Closed-walk bounds for the Kitaev model on a 1/4-depleted square lattice, K = (1, 3)

Spins 1/2, with their three Pauli matrices Γ, sit on an infinite square lattice with 1/4 of its sites removed. Its 2D cell has three sites (A1, A2, B), and A2(1,0) is A2 shifted by (1,0) cells. Each cell's four bonds form two symmetry classes:
class 1, K₁ = 1: A1–A2, A1–A2(1,0) (making chains)
class 2, K₂ = 3: A1–B(0,−1), A2–B (making three-site paths)
A site uses a different Γ for each of its bonds in H = Σ K ΓᵢΓⱼ. Bound the ground-state energy per site, e, without assuming a flux sector.

Bounds are rounded outwards (lower ones down, upper ones up), and any percentage after “over” down. Gaps come from the printed bounds.

Kitaev's mapping turns H into free Majorana fermions with conserved bond signs uᵢⱼ = −uⱼᵢ = ±1. For the best signs, e = −⟨|ε|⟩/2, averaged over the eigenvalues ε of Mᵢⱼ = iKuᵢⱼ. Row sums show |ε| ≤ 6. The moments μₙ = ⟨εⁿ⟩ count closed walks, and odd loops cancel against their reverses. Let w₁, w₂ be the mean product of iu around these loops, from −1 (π flux) to 1:
w₁: A1–A2–B–A1(0,1)–A2(1,1)–A1(1,1)–B(1,0)–A2(1,0), one octagon a cell
w₂: A1–A2–B–A1(0,1)–A2(1,1)–A1(1,1)–A2(2,1)–A1(2,1)–B(2,0)–A2(2,0)–A1(1,0)–A2(1,0), one dodecagon a cell
With ΣK² = 11 at A1 and 18 at B,
  μ₂ = 40/3
  μ₄ = 268
  μ₆ = 17212/3
  μ₈ = 382748/3 + 432w₁
  μ₁₀ = 2922960 + 33480w₁
  μ₁₂ = 68576188 + 1715256w₁ + 648w₂

Cauchy–Schwarz gives e ≥ −√μ₂/2 ≥ −1.8258. An even polynomial that touches t = |ε| from above at 3/2 and 9/2 uses more:
  124659 + 76140t² − 3312t⁴ + 64t⁶ − 186624t = (2t − 3)²(2t − 9)²(171 + 48t + 4t²) ≥ 0.
Averaging gives 186624⟨|ε|⟩ ≤ 1858297/3 for any flux. So e ≥ −1858297/1119744 > −1.6596.

For a trial sector, take u = 1 along each bond as listed, but −1 on A2(0,1)–B(0,1), repeated by (1,1) and (1,−1). Then w₁ = −1 and w₂ = 1, and this sector has μ₄ = 268 and μ₆ = 17212/3. Hölder's inequality gives e ≤ −√(μ₂³/μ₄)/2 ≤ −1.4869, and polynomials under |ε| of degree 8, 12, 16, 20 and 60 give −1.5405, −1.5908, −1.6066, −1.6083 and −1.6156. An uncertified band sum is −1.6160.

Any even polynomial above |ε| on [0, 6] bounds e from below once every loop is given its worst flux. A linear program picks one of each degree, and Sturm's theorem checks it. The last two columns describe the uncertified optimum, and like the gap they use the loop relations.
degree | loop types | e ≥ | with loop relations | relative gap to −1.6156 | touches at t | w₁, w₂
2 | 0 | −1.8258 | −1.8258 | 13% | 3.7 | –
4 | 0 | −1.7489 | −1.7489 | 8.3% | 3.1, 6.0 | –
6 | 0 | −1.6571 | −1.6571 | 2.6% | 1.5, 4.6 | –
8 | 1 | −1.6424 | −1.6424 | 1.7% | 1.3, 4.5, 6.0 | −1
10 | 1 | −1.6221 | −1.6221 | 0.40% | 0.9, 3.9, 4.9 | −1
12 | 2 | −1.6215 | −1.6215 | 0.37% | 0.9, 3.9, 4.9, 6.0 | −1, 1
14 | 3 | −1.6205 | −1.6205 | 0.30% | 0.9, 3.4, 4.1, 4.9 | −1, 1
16 | 5 | −1.6203 | −1.6202 | 0.28% | 0.9, 3.0, 4.0, 4.9, 6.0 | −1, 1
18 | 8 | −1.6191 | −1.6187 | 0.19% | 0.8, 1.6, 3.9, 4.6, 4.9 | −0.99, 1
20 | 16 | −1.6185 | −1.6181 | 0.15% | 0.8, 1.4, 3.8, 4.5, 4.9, 6.0 | −1, 1
The 258 loop relations at degree 20 are the linear inequalities that follow when two loops' signs fix that of a third.

The best lower bound is the table's entry for degree 20 with loop relations, from a separate polynomial that isn't printed. So −1.6181 ≤ e ≤ −1.6156. At degree 20 with the loop relations, w₁ ≥ −0.54 would force e ≥ −1.6154, so over 77% of those octagons have π flux; and w₂ ≤ 0.27 would force e ≥ −1.6155, so over 63% of those dodecagons have zero flux.